A donor in a parabolic wire and a transverse magnetic field

The confinement has ω_x = 0.1 and ω_z = 0.1, and B = 0.25 lies along z. In effective atomic units and without spin, H = ½(p + A)² + 0.005x² + 0.005z² − 1/r, with A = (0, 0.25x, 0). Enclose E, the second level with even parity under (x, y) → (−x, −y) and even parity under z → −z, in the 3D continuum.

Bounds, including intermediate ones, are rounded outwards (lower ones down, upper ones up). Gaps and percentages come from the printed numbers.

Expanded, H = H₀ − 1/r with H₀ = ½p² + 0.03625x² + 0.005z² + 0.25x p_y. Its normal modes have Ω⁴ − 0.0725Ω² = 0, or Ω = 0 and 0.26926; Ω = 0.1 along z. So its spectrum in the sector starts at E₀ ≈ 0.1846.

Giving 0.065p² to the attraction puts its level n = 2 at −0.125/0.13. Then H₀ − 0.065p² has Ω⁴ − 0.063075Ω² = 0, or Ω = 0 and 0.25115; Ω = 0.093274 along z, so it's at least 0.1722. Together, E ≥ −0.7894.

To prove E ≥ ε, show that H − ε has at most one negative eigenvalue. For a share t of the kinetic energy, write H − ε = [t(p² + λ²)/2 − 1/r] + W. The bracket is diagonal in the Sturmians, which are Coulomb functions with the common exponent λ and ⟨1/r⟩ = 1. Its entries are tλn − 1, with n = radial nodes + ℓ + 1, so only the first few are negative. If W ≥ 0, then W ≥ WP(PWP)⁻¹PW for any projector P (Aronszajn), and with P on a few Sturmians that leaves a finite matrix. For one function φ, with w = ⟨s, Wφ⟩ on each Sturmian s, the determinant changes sign, so that one negative eigenvalue is lifted, if ⟨φ, Wφ⟩ + Σw²/(tλn − 1) < 0. Sturmians left out of a table have w = 0.

Take t = 0.13, λ = 3 and ε = −0.42. Then H₀ − 0.065p² has Ω⁴ − 0.063075Ω² = 0, or Ω = 0 and 0.25115; Ω = 0.093274 along z, so it's at least 0.17221. That is at least ε + tλ²/2 = 0.165, so W ≥ 0. For the single Sturmian φ with nℓ, m = 2s, 0,
  Wφ = [5.22/r − 4.08 + 0.03625x² + 0.005z² + 0.25x p_y]φ.
The table has each operator's element between s and φ at λ = 1. By scaling, w is their sum with the weights −4.08/3 = −1.36, 0.03625/3³ ≈ 0.0013426, 0.005/3³ ≈ 1.8519e-4 and 0.25/3 ≈ 0.083333, plus 5.22 for s = φ.
s (nℓ, m) | overlap | x² | z² | x p_y | w | tλn − 1 | w²/(tλn − 1)
1s, 0 | −√2/2 | −3√2/2 | −3√2/2 | 0 | 0.9584 | −0.61 | −1.506
2s, 0 | 2 | 7 | 7 | 0 | 2.511 | −0.22 | −28.66
3s, 0 | −√6/2 | −4√6 | −4√6 | 0 | 1.651 | 0.17 | 16.03
3d, 2 | 0 | −15√2/4 | 0 | −√2/2 | −0.06605 | 0.17 | 0.02566
3d, 0 | 0 | 5√3/2 | −5√3 | 0 | 0.004210 | 0.17 | 1.0e-4
3d, −2 | 0 | −15√2/4 | 0 | √2/2 | 0.05181 | 0.17 | 0.016
4s, 0 | 0 | 9√2/2 | 9√2/2 | 0 | 0.009723 | 0.56 | 1.7e-4
4d, 2 | 0 | 3√3 | 0 | √3/2 | 0.07914 | 0.56 | 0.011
4d, 0 | 0 | −3√2 | 6√2 | 0 | −0.004125 | 0.56 | 3.0e-5
4d, −2 | 0 | 3√3 | 0 | −√3/2 | −0.06519 | 0.56 | 0.0076
5s, 0 | 0 | −√10/2 | −√10/2 | 0 | −0.002416 | 0.95 | 6.1e-6
5d, 2 | 0 | −√42/4 | 0 | 0 | −0.002175 | 0.95 | 5.0e-6
5d, 0 | 0 | √7/2 | −√7 | 0 | 0.001286 | 0.95 | 1.7e-6
5d, −2 | 0 | −√42/4 | 0 | 0 | −0.002175 | 0.95 | 5.0e-6
The last column and ⟨φ, Wφ⟩ = 2.511 add up to −12 < 0. That lifts one of the two negative eigenvalues, so E ≥ −0.42.

Now P takes all Sturmians with n ≤ N. The upper bound is Rayleigh–Ritz's in the same shells, with its own λ, and both are checked in interval arithmetic.
N | functions | λ | t | lower | upper | gap/binding | seconds, given λ
2 | 2 | 2.5 | 0.134 | −0.25 | 0.19 | 2.2 | 0.02
3 | 6 | 2 | 0.135 | −0.101 | 0.052 | 0.75 | 0.02
5 | 19 | 2 | 0.107 | −0.041 | 0.003 | 0.22 | 0.02
7 | 44 | 2 | 0.1 | −0.0249 | −0.0126 | 0.061 | 0.02
10 | 110 | 2 | 0.0976 | −0.0201 | −0.01770 | 0.012 | 0.09
14 | 280 | 2 | 0.097 | −0.01873 | −0.018449 | 0.0014 | 0.2
17 | 489 | 2 | 0.0969 | −0.018525 | −0.018487 | 1.9e-4 | 2
With E₀ ≈ 0.1846291, the binding energy obeys 0.203116 ≤ E₀ − E ≤ 0.203155, and relative gaps use its lower end. The earlier lower bounds fall short of the best upper one by 380% (shared kinetic energy) and 198% (one-function projection).

Keeping only the lowest angular momenta, at N = 14 and the same λ, with t searched afresh:
max ℓ | its weight in ψ at N = 17 (uncertified) | lower | upper
0 | 0.2577 | none found | 0.146
2 | 0.6414 | −0.045 | 0.016
4 | 0.0896 | −0.0221 | −0.0120
6 | 0.0099 | −0.01947 | −0.0170
8 | 0.0012 | −0.01894 | −0.01813

The best Ritz function's moments (uncertified) are ⟨1/r⟩ ≈ 0.254, ⟨x²⟩ ≈ 4.98, ⟨y²⟩ ≈ 13.1, ⟨z²⟩ ≈ 3.54 and ⟨L_z⟩ ≈ −1.06.

Other levels, bounded the same way:
sector | level | lower | upper | level − E ≥ | ≤
even m, odd in z | 1 | −0.00893 | −0.00891 | 0.00955 | 0.00962
odd m, even in z | 1 | −0.10991 | −0.10989 | −0.09143 | −0.09136
odd m, odd in z | 1 | 0.07951 | 0.07959 | 0.09799 | 0.09812
even m, even in z | 1 | −0.47628 | −0.47627 | −0.45780 | −0.45774

Varying a factor on the confining frequencies:
factor | E₀ | binding at least | at most
0.7 | 0.1648 | 0.20744 | 0.20781
1 | 0.1846 | 0.20311 | 0.20316
1.4 | 0.2133 | 0.19637 | 0.19655